Ising model on the spinel cation lattice: how to share the energy among clusters

The infinite spinel cation lattice has sites (1,1,−3), (3,−1,−1) of type A and (0,0,0), (2,2,0), (2,0,2), (0,2,2) of type B, repeated with periods (4,4,0), (4,0,4) and (0,4,4), with metric R² = x² + y² + z². Each site has a spin σ = ±1, and H = Σ J σᵢσⱼ − Σ h σᵢ, counting each pair once, with couplings labelled by symmetry class.

class | R² | example | pairs per site
1 | 8 | (0,0,0) to (2,2,0), B–B | 2
2 | 11 | (−3,1,1) to (0,0,0), A–B | 4
4 | 24 | (0,0,0) to (4,−2,2), B–B | 4

Bound the ground-state energy per site, E₀, for (J₁, J₂, J₄, h) = (6, 4, −1, 10), (4, −1, 1, 7) and (3, 2, 1, 21).

With spatial averages M = ⟨σ⟩ and C = ⟨σᵢσⱼ⟩, the energy per site is E = 2J₁C₁ + 4J₂C₂ + 4J₄C₄ − (1/3)hM_A − (2/3)hM_B. If a cluster's energy ε averages to E over its symmetry images, then E₀ ≥ min ε. Equal shares divide each coefficient by the number of such terms in the cluster. Optimized shares, from a linear program, move weight between terms that are congruent under the lattice's symmetries. Consistent marginals also allow differences of congruent products that are not in H, which average to zero too. Every bound is checked exactly on all states. The clusters need not be nested, and a site's letter also stands for its value.

sites | cluster | terms in M_A, M_B, C₁, C₂, C₄ | states up to symmetry
4 | a (3,−1,−1), b (0,0,0), c (2,2,0), d (4,−2,2) | 1, 3, 1, 3, 2 | 12
8 | a (−2,0,−2), b (−4,2,−2), c (−1,3,−1), d (0,0,0), e (−4,4,0), f (−3,1,1), g (0,2,2), k (−2,4,2) | 2, 6, 6, 12, 6 | 42
9 | a (−3,−3,−3), b (0,−2,−2), c (−2,0,−2), d (−2,−2,0), e (0,0,0), f (2,2,0), g (2,0,2), k (0,2,2), l (3,3,3) | 2, 7, 12, 6, 6 | 92
10 | a (4,0,−4), b (6,0,−2), c (4,2,−2), d (3,−1,−1), e (4,−4,0), f (6,−2,0), g (0,0,0), k (2,2,0), l (4,−2,2), m (2,0,2) | 1, 9, 12, 9, 12 | 208
13 | a (2,−2,−4), b (4,0,−4), c (2,−4,−2), d (0,−2,−2), e (6,0,−2), f (4,2,−2), g (3,−1,−1), k (4,−4,0), l (6,−2,0), m (0,0,0), o (2,2,0), p (4,−2,2), r (2,0,2) | 1, 12, 18, 12, 24 | 436

The 4-site cluster can be checked by hand. The table below lists its states up to symmetry, with their sums of the terms in M_A, M_B, C₁, C₂, C₄, and their energies.
For (6, 4, −1, 10), equal shares for (M_A, M_B, C₁, C₂, C₄) are (−10/3, −20/9, 12, 16/3, −2), which gives ε₁ ≥ −166/9. Adding −(28/9)ad + (14/9)(ab + ac), which averages to 0, gives ε₁′ ≥ −46/3.
For (4, −1, 1, 7), equal shares are (−7/3, −14/9, 8, −4/3, 2), which gives ε₂ ≥ −119/9. Adding (26/9)ad − (13/9)(ab + ac), which averages to 0, gives ε₂′ ≥ −31/3.
For (3, 2, 1, 21), equal shares are (−7, −14/3, 6, 8/3, 2), which gives ε₃ ≥ −15. Adding 2ad − (ab + ac), which averages to 0, gives ε₃′ ≥ −13.

abcd | sums of its terms | 9ε₁ | 9ε₁′ | 9ε₂ | 9ε₂′ | 3ε₃ | 3ε₃′
++++ | 1, 3, 1, 3, 2 | 126 | 126 | 9 | 9 | −9 | −9
+++− | 1, 1, 1, 1, −2 | 142 | 198 | −11 | −63 | −21 | −33
++−+ | 1, 1, −1, 1, 0 | −110 | −138 | −119 | −93 | −45 | −39
++−− | 1, −1, −1, −1, 0 | −166 | −138 | −67 | −93 | −33 | −39
+−−+ | 1, −1, 1, −1, −2 | 86 | 30 | 41 | 93 | −9 | 3
+−−− | 1, −3, 1, −3, 2 | −42 | −42 | 165 | 165 | 27 | 27
−+++ | −1, 3, 1, −3, 2 | −102 | −102 | 123 | 123 | −15 | −15
−++− | −1, 1, 1, −1, −2 | 106 | 50 | 55 | 107 | 5 | 17
−+−+ | −1, 1, −1, −1, 0 | −146 | −118 | −53 | −79 | −19 | −25
−+−− | −1, −1, −1, 1, 0 | −10 | −38 | −49 | −23 | 25 | 31
−−−+ | −1, −1, 1, 1, −2 | 242 | 298 | 59 | 7 | 49 | 37
−−−− | −1, −3, 1, 3, 2 | 306 | 306 | 135 | 135 | 117 | 117

For (6, 4, −1, 10), take σ = −1 on type A and σ = +1 on type B. Its moments (M_A, M_B, C₁, C₂, C₄) are (−1, 1, 1, −1, 1), so E₀ ≤ −34/3. The table gives a lowest state of each cluster under equal shares, and its lower bounds. Gaps, in brackets, are relative to the ordering energy (a uniformly random configuration’s energy minus this one’s), 34/3. An entry “same” repeats the bound to its left.

sites | lowest state | equal | optimized | marginals
4 | ++−− | −166/9 (63%) | −46/3 (35%) | same
8 | +−+−+++− | −58/3 (71%) | same | same
9 | −+++−+++− | −150/7 (89%) | −82/7 (3.4%) | −34/3
10 | −+−+−−−++− | −130/9 (27%) | −106/9 (3.9%) | same
13 | +−−−+−++−+−−− | −106/9 (3.9%) | same | same

So E₀ = −34/3. On 4 sites equal shares pick ++−−, which, averaged over the cluster's symmetries, gives ⟨ab⟩ = 0 but ⟨ad⟩ = −1, although these are congruent. On 9 sites optimized shares still allow ++−−++−−+ (3/7), ++−−−+−−+ (3/7) and −+++−+++− (1/7), which give ⟨bce⟩ = −1/7 but ⟨bcd⟩ = 1.

For (4, −1, 1, 7), take σ = −1 only where x − y + z ≡ 4 mod 8 (6-site cell). Its moments are (1, 1/2, 0, 1/2, 0), so E₀ ≤ −20/3. Gaps, in brackets, are relative to the ordering energy, 20/3.

sites | lowest state | equal | optimized | marginals
4 | ++−+ | −119/9 (98%) | −31/3 (55%) | same
8 | +++−−+++ | −83/9 (38%) | same | same
9 | +++−−−+++ | −25/3 (25%) | −83/12 (3.8%) | −20/3
10 | ++−++−+−−+ | −197/27 (9.4%) | −20/3 | same
13 | ++−−−−++++++− | −62/9 (3.3%) | −20/3 | same

So E₀ = −20/3.

For (3, 2, 1, 21), take σ = −1 only where x ≡ 0 mod 4 (6-site cell). Its moments are (1, 0, −1/3, 0, −1/3), so E₀ ≤ −31/3. Gaps, in brackets, are relative to the ordering energy, 31/3.

sites | lowest state | equal | optimized | marginals
4 | ++−+ | −15 (45%) | −13 (26%) | same
8 | +++−−+++ | −37/3 (19%) | same | same
9 | +++−+−+++ | −35/3 (13%) | −43/4 (4.0%) | −179/17 (1.9%)
10 | ++−++−+−−+ | −11 (6.5%) | −31/3 | same
13 | ++−−−−++++++− | −32/3 (3.2%) | −31/3 | same

So E₀ = −31/3.

The linear programs for the two largest clusters took 0.1 s on 10 sites and 0.1 s on 13 sites.